Barta's bound for the XXZ model on a 17-site fragment of the honeycomb lattice

For 17 spins 1/2, H = Σ (SᵢˣSⱼˣ + SᵢʸSⱼʸ + 2 SᵢᶻSⱼᶻ) over 19 bonds: 1–2, 1–5, 2–6, 3–7, 4–5, 5–8, 6–7, 6–9, 7–10, 8–9, 8–12, 9–13, 10–14, 11–12, 12–15, 13–14, 13–16, 14–17, 15–16. Bound the lowest energy E with total Sᶻ = 3/2, and the step from E to the lowest energy with Sᶻ = 5/2.

Bounds are rounded outwards (lower ones down, upper ones up) unless marked “about”, and the stars' minima are rounded down. Errors and the step's range come from the printed bounds.

Rotating the sublattice {2,5,7,9,12,14,16} by π about z (Marshall) makes every exchange element −1/2, so E ≥ min Hψ/ψ for any ψ > 0 on the 19,448 configurations with 7 spins down. If a counts antiparallel bonds, ψ = 1 has Hψ/ψ = 9.5 − 1.5a. As a is at most 19 and averages 19×2×7×10/(17×16) = 665/68, −19 ≤ E ≤ −5.169.

Take ψ = tᵃ with t = 1.55. Exchanging an antiparallel bond's spins adds −½t^(the change in a) to the diagonal energy. The worst configuration at each a:
a | configurations | down spins of the worst | Hψ/ψ
19 | 1 | {2,5,7,9,12,14,16} | −9.5 − ½(6t⁻² + 6t⁻³ + 7t⁻⁴) ≥ −12.161
17 | 8 | {2,5,7,9,12,14,15} | −7.5 − ½(t² + 1 + 7t⁻² + 4t⁻³ + 4t⁻⁴) ≥ −11.542
16 | 23 | {2,5,7,9,12,13,14} | −6.5 − ½(t³ + 1 + 2t⁻¹ + 6t⁻² + 3t⁻³ + 3t⁻⁴) ≥ −11.419
15 | 180 | {2,5,7,8,12,14,16} | −5.5 − ½(t⁴ + 2 + 4t⁻¹ + 6t⁻² + 2t⁻³) ≥ −12.194
14 | 436 | {2,3,5,9,12,13,14} | −4.5 − ½(t³ + t² + t + 2 + 2t⁻¹ + 4t⁻² + t⁻³ + 2t⁻⁴) ≥ −11.124
13 | 1150 | {2,5,7,8,12,14,15} | −3.5 − ½(t⁴ + 2t² + 2 + 2t⁻¹ + 4t⁻² + 2t⁻³) ≥ −11.535
12 | 2143 | {2,5,7,8,10,12,16} | −2.5 − ½(t⁴ + t³ + t + 4 + 3t⁻¹ + 2t⁻²) ≥ −11.407
11 | 3196 | {2,4,6,7,12,14,15} | −1.5 − ½(t⁴ + 4t² + 3 + t⁻¹ + t⁻² + t⁻³) ≥ −11.356
10 | 3596 | {2,5,8,10,12,14,15} | −0.5 − ½(t⁴ + t³ + 3t² + t + 2 + t⁻¹ + t⁻²) ≥ −11.158
9 | 3416 | {2,6,8,9,12,14,15} | 0.5 − ½(2t⁴ + 4t² + t⁻¹ + 2t⁻²) ≥ −10.816
8 | 2661 | {1,3,5,8,9,13,14} | 1.5 − ½(2t⁴ + t³ + 3t² + t + 1) ≥ −11.013
7 | 1596 | {1,3,5,8,9,13,16} | 2.5 − ½(3t⁴ + 4t²) ≥ −10.964
6 | 731 | {3,4,5,8,9,13,16} | 3.5 − ½(3t⁴ + t³ + 2t²) ≥ −9.423
5 | 256 | {1,2,6,9,13,15,16} | 4.5 − ½(3t⁴ + 2t³) ≥ −7.882
4 | 46 | {3,7,10,11,12,15,16} | 5.5 − ½(2t⁴ + 2t³) ≥ −3.996
3 | 9 | {1,2,4,5,6,8,9} | 6.5 − ½(3t⁴) ≥ −2.159
So E ≥ −12.194. Raising t worsens the row a = 15, and lowering it a = 19. Numerically, those values of a hold 10% and 55% of the true state's weight.

For comparison, a star of d bonds with Sᶻ = m has its lowest level at −Δ/4 − ½√((d+1)²/4 + (Δ² − 1)m²) if |m| ≤ (d − 1)/2, where Δ = 2 is the zz coupling. Its polarized states, at Δd/4, lie higher. H is the sum of the stars of 2 and 3 bonds around {2,5,7,9,12,14,16}, with the minima −0.5 − ½√(1.5² + 3×0.5²) and −0.5 − ½√(2² + 3×1²), so E ≥ −2×1.367 − 5×1.823 = −11.849.

The eigenvector certifies −11.10717 ≤ E ≤ −11.10716. Barta's and Rayleigh's bounds, each optimized, with parameters counted after symmetry and errors relative to that upper end:
  tᵃ (1 parameter): −12.178 (9.6%) and −10.337 (6.9%)
  a factor per bond and site (19 parameters, 0.4 s): −11.326 (2.0%) and −10.829 (2.5%)
  + pairs at distance 2 (35 parameters, 0.7 s): −11.277 (1.5%) and −11.030 (0.69%)
  + all pairs (72 parameters, 3 s): −11.217 (0.99%) and −11.068 (0.35%)
Rayleigh's best t is about 2.503, and at its unrounded value Barta's bound is about −70.1.

With 6 spins down, such functions give [−9.515, −9.187]. So by them alone the step lies between −9.515 + 11.068 = 1.553 and −9.187 + 11.217 = 2.03. That sector's eigenvector certifies [−9.23447, −9.23446], and the two eigenvectors narrow the difference to [1.87269, 1.87271].